Magnetization steps of spins 1/2 on a triangulated polyhedron with 11 vertices

All 11 sites have spin s = 1/2. H = Σ J Sᵢ·Sⱼ over 27 bonds:
J = 1 on the path 1–2–…–11, 1–3, 1–4, 2–4, 2–6, 2–7, 3–5, 3–6, 4–7, 5–7, 5–8, 5–11, 6–9, 6–11, 7–9, 8–10, 8–11, 9–11
Bound the lowest energy E(S) of each total spin. With M the total Sᶻ, which M are provably the ground state's in H − hM?

Bounds on E(S) are rounded outwards (lower ones down, upper ones up). Gaps, steps and percentages come from the printed numbers.

The polarized state has E(11/2) = 27×0.25 = 6.75. A magnon Σ uᵢS⁻ᵢ lowers this by ε if εuᵢ = Σⱼ J sⱼ(uᵢ − uⱼ). Here Σⱼ J sⱼ is 1.5 on {1,10}, 2.5 on {2,3,4,8,9,11} and 3 on {5,6,7}, which leads to ε(ε − 5/2)²(ε − 3)²(ε − 4)²(ε² − 3ε + 3/2)(ε² − 5ε + 11/2) = 0. The largest ε is 4 (2-fold). Magnons are bosons whose hard cores and SᶻSᶻ repulsion (J > 0) only raise the energy, so E(11/2 − k) ≥ 6.75 − 4k, and ε is the saturation field. A mode with this ε has u = 2 on {5}, 1 on {2,9}, −1 on {3,11} and −2 on {7}, and 0 elsewhere.

For S = 5/2, split H − 2M into solvable pieces, whose minima add up to a lower bound. S(A) sums the spins on the sites A, and a ⊗ b → c gives the sizes of two spins and of their sum. M′ is a piece's own M:
  0.25 S(2,6,7)² − 0.25M′ is least at spin 1/2: 0.25×0.75 − 0.25×(1/2) = 0.0625; likewise S(3,5,6)², S(4,5,7)², S(5,6,11)², S(5,7,8)² and S(6,7,9)²
  0.5 S(1,2,3,4)² − 1.25M′ is least at spin 1: 0.5×2 − 1.25×1 = −0.25; likewise S(8,9,10,11)²
  0.5 S(2,9)·S(6,7) − 0.5M′ is least at 1 ⊗ 1 → 0: 0.5×(−2) − 0.5×0 = −1; likewise S(3,11)·S(5,6) and S(4,8)·S(5,7)
Bonds in several pieces get their full J: 2×0.5 = 1 on 2–6, 5–6 (and bonds equivalent by symmetry). The pieces' fields total 1.25 on 1, 10; 1.25 + 0.5 + 0.25 = 2 on 2, 3, 4, 8, 9, 11; 2×0.5 + 4×0.25 = 2 on 5, 6, 7. The field missing on single spins costs at most 2×0.75×(1/2) = 0.75. Subtract the squares' s(s+1) terms, 6.375. The sum is 6×0.0625 − 2×0.25 − 3×1 − 0.75 − 6.375 = −10.25, so at M = S, E(S) ≥ −10.25 + 2S.

A moment bound minimizes ⟨H⟩ requiring only ⟨O†O⟩ ≥ 0 for spin polynomials O of a given degree (at degree 3, scalars and vectors on connected sites), and that S² acts as S(S+1) in the moments used. From degree 2 it also uses two facts about a sector's lowest state: ⟨[H, Sᵢ·Sⱼ×Sₖ]⟩ = 0, and ⟨[O, [H, O]]⟩ ≥ 0 for O = Σ c Sᵢ·Sⱼ. At S = 5/2 the sizes are 10 (<0.1 s), 116 (0.1 s) and 625 (0.9 s) moments. Certified bounds on E(S), with the pieces retuned for each S:
S | multiplets | magnons ≥ | pieces ≥ | degree 1 ≥ | degree 2 ≥ | degree 3 ≥ | trial ≤
9/2 | 10 | 2.750 | 2.357 | −1.931 | 2.714 | 2.749 | 2.750
7/2 | 44 | −1.250 | −1.608 | −4.645 | −0.505 | −0.388 | −0.375
5/2 | 110 | −5.250 | −5.250 | −6.682 | −2.896 | −2.827 | −2.798
3/2 | 165 | −9.250 | −6.635 | −8.054 | −4.519 | −4.385 | −4.291
1/2 | 132 | −13.250 | −6.750 | −8.751 | −5.416 | −5.246 | −5.160

Relative to the spectrum's width, about 6.75 + 5.16 = 11.91, the worst gaps to the trial energies are 68% for magnons (at S = 1/2), 21% for pieces (at S = 5/2), 39% for degree 1 (at S = 9/2), 2.1% for degree 2 (at S = 1/2) and 0.79% for degree 3 (at S = 3/2).

M = S is lowest wherever its trial energy − hS is below the lower bound − hS′ of every other spin S′. That proves these steps below saturation:
  M = 1/2 between h = 0 and −4.385 + 5.16 = 0.775
  M = 3/2 between h = −4.291 + 5.246 = 0.955 and −2.827 + 4.291 = 1.464
  M = 5/2 between h = −2.798 + 4.385 = 1.587 and −0.388 + 2.798 = 2.41
  M = 7/2 between h = −0.375 + 2.827 = 2.452 and 2.75 + 0.375 = 3.125
  M = 9/2 between h = 2.75 + 0.388 = 3.138 and 6.75 − 2.75 = 4
The widest of these, at 9/11 of the full M, spans 22% of the saturation field.